Stretching zero-point energy of butyronitrile

Consider the 7 bonds to hydrogen of butyronitrile (SMILES CCCC#N), with the dihedral C–C–C–C near 180°, leaving out all other motion: 1 and 2 are C–H (1.104 Å, a = 1.95 Å⁻¹); 3 and 4 are C–H (1.103 Å, a = 1.95 Å⁻¹); 5 is C–H (1.101 Å, a = 1.93 Å⁻¹); 6 and 7 are C–H (1.103 Å, a = 1.94 Å⁻¹). With Δrᵢ a bond's extension and aᵢ its Morse parameter, let xᵢ = aᵢΔrᵢ ∈ ℝ, pᵢ = −i∂/∂xᵢ and yᵢ = 1 − exp(−xᵢ). Wilson's kinetic matrix and B3LYP/def2-SVP force constants, rounded and without couplings under 0.4%, give symmetric matrices g and f. In cm⁻¹, H = p·gp + y·fy, with

p·gp = 68.9(p₁² + p₂² + p₃² + p₄²) + 67.5p₅² + 68.2(p₆² + p₇²) − 3(p₁p₂ + p₃p₄) − 3.2(p₅p₆ + p₅p₇ + p₆p₇),
y·fy = 34300(y₁² + y₂²) + 34500(y₃² + y₄²) + 35900y₅² + 35000(y₆² + y₇²) + 490y₁y₂ + 510y₃y₄ + 360(y₅y₆ + y₅y₇ + y₆y₇).

Bound its lowest eigenvalue E. All claims are about this model, not about experiment.

Bounds, including any figure marked "at least", are rounded outwards (lower ones down, upper ones up); within lower bounds, ε and d·η/2 are rounded up, and the bonds' energies down. The percentages below come from the printed numbers.

Uncoupled, each bond would be a Morse oscillator with energy √(gᵢᵢfᵢᵢ) − gᵢᵢ/4, in all 2·1520.0681 + 2·1524.5435 + 1539.8042 + 2·1527.9419 = 10684.9112. Since |2gᵢⱼpᵢpⱼ| ≤ ε(gᵢᵢpᵢ² + gⱼⱼpⱼ²) for ε = |gᵢⱼ|/√(gᵢᵢgⱼⱼ), and likewise for f, paying for the cross terms leaves the shares (0.978, 0.978, 0.978, 0.978, 0.952, 0.952, 0.952) of the gᵢᵢ and (0.992, 0.992, 0.992, 0.992, 0.988, 0.988, 0.988) of the fᵢᵢ. So E ≥ 2·1497.34 + 2·1501.75 + 1493.65 + 2·1482.15 = 10456.13, and with one quantum in bond 6 the next level is at least 13323.04.

Completing a square with any vector field F(x) gives p·gp ≥ div F − F·g⁻¹F. Take F = N(y − η) for a matrix N with diagonal d, so that div F = Σdᵢ(1 − yᵢ), and put η = f⁻¹d/2. What remains is a quadratic form, and

E ≥ tr N − d·η/2 whenever f − Nᵀg⁻¹N ⪰ 0.

For N = diag(1525.8, 1525.8, 1530.5, 1530.5, 1527.3, 1515.8, 1515.8) that matrix has the pivots 495, 7.90, 486, 1.68, 1300, 953, 5.97, and E ≥ 10671.5 − 115.97. The choice N = √(gf) makes the matrix vanish. Its trace is half the sum of the harmonic frequencies 3038.1, 3051.8, 3061.0, 3096.8, 3105.4, 3118.0, 3135.3, which before their rounding is at least 10803.174. It has d = (1537.13, 1537.13, 1541.60, 1541.60, 1556.36, 1544.67, 1544.67) and η = (0.0222, 0.0222, 0.0222, 0.0222, 0.0215, 0.0218, 0.0218), whose unrounded values give d·η/2 ≤ 118.828.

From above, take the product of exp(−bᵢ(1 − mᵢ)xᵢ + bᵢyᵢ), with b = (22.31, 22.31, 22.38, 22.38, 23.06, 22.65, 22.65) and means ⟨y⟩ = m = (0.0223, 0.0223, 0.0222, 0.0222, 0.0215, 0.0218, 0.0218). Its energy is 5283.23 (kinetic) + 5283.71 (variances) + 118.99 (m·fm). Ritz's method multiplies it by polynomials in y. Each distance below is to the best opposite bound, 10684.358819 or 10684.358821, relative to the anharmonic correction 118.828.

method | bound | distance | time
N diagonal | ≥ 10555.53 | 108% | 30 ms
N on bonds that meet (17 entries) | ≥ 10684.346 | 0.011% | 30 ms
N full (49 entries) | ≥ 10684.346 | 0.011% | 10 ms
degree 0 (1 function) | ≤ 10686.0 | 1.4% | 40 ms
degree 2 (36 functions) | ≤ 10684.383 | 0.020% | 40 ms
degree 4 (330 functions) | ≤ 10684.358857 | 3.2×10⁻⁵% | 50 ms
degree 6 (1716 functions) | ≤ 10684.358821 | 1.7×10⁻⁶% | 90 ms

Temple's inequality, with the variance 0.002316 at degree 6 and the next level's bound 13323.04, gives E ≥ 10684.358819. That beats the full N. So 10684.358819 ≤ E ≤ 10684.358821 for butyronitrile, and the uncoupled value is too high by at least 0.55.

Forcing some entries of N to zero, and maximizing its trace again, shows what the 5 kinds of pair with the largest |NᵢⱼNⱼᵢ| are worth; the loss is the fall in the lower bound. Couplings are relative to the geometric mean of the diagonal, and the correlation of the y's is the Ritz state's.

pairs | bonds | in g | in f | correlation | loss
(5,6) (5,7) | C–H, C–H | −0.024 | 0.005 | −0.014 | 40
(6,7) | C–H, C–H | −0.023 | 0.005 | −0.014 | 28
(1,2) | C–H, C–H | −0.022 | 0.007 | −0.014 | 22
(3,4) | C–H, C–H | −0.022 | 0.007 | −0.014 | 22
(1,3) (2,4) | C–H, C–H | 0 | 0 | 0.000 | <0.3

For other masses, recalculate the full N, and the Ritz value at degree 6 with b and m adapted to the new g. A deuteron on bond 1 makes g₁₁ = 37.12 and 10283.184 ≤ E ≤ 10283.197. A deuteron on bond 3 makes g₃₃ = 37.12 and 10281.990 ≤ E ≤ 10282.003. A deuteron on bond 5 makes g₅₅ = 36.37 and 10277.749 ≤ E ≤ 10277.763. A deuteron on bond 6 makes g₆₆ = 36.75 and 10280.982 ≤ E ≤ 10280.996. In this model deuterium therefore prefers bond 5 (C–H), by at least 3.2 cm⁻¹.

Gaps and ratios use the printed bounds unless stated. Intermediate decimals and uncertified values are each rounded from full precision. The final lower bound is from Temple's inequality.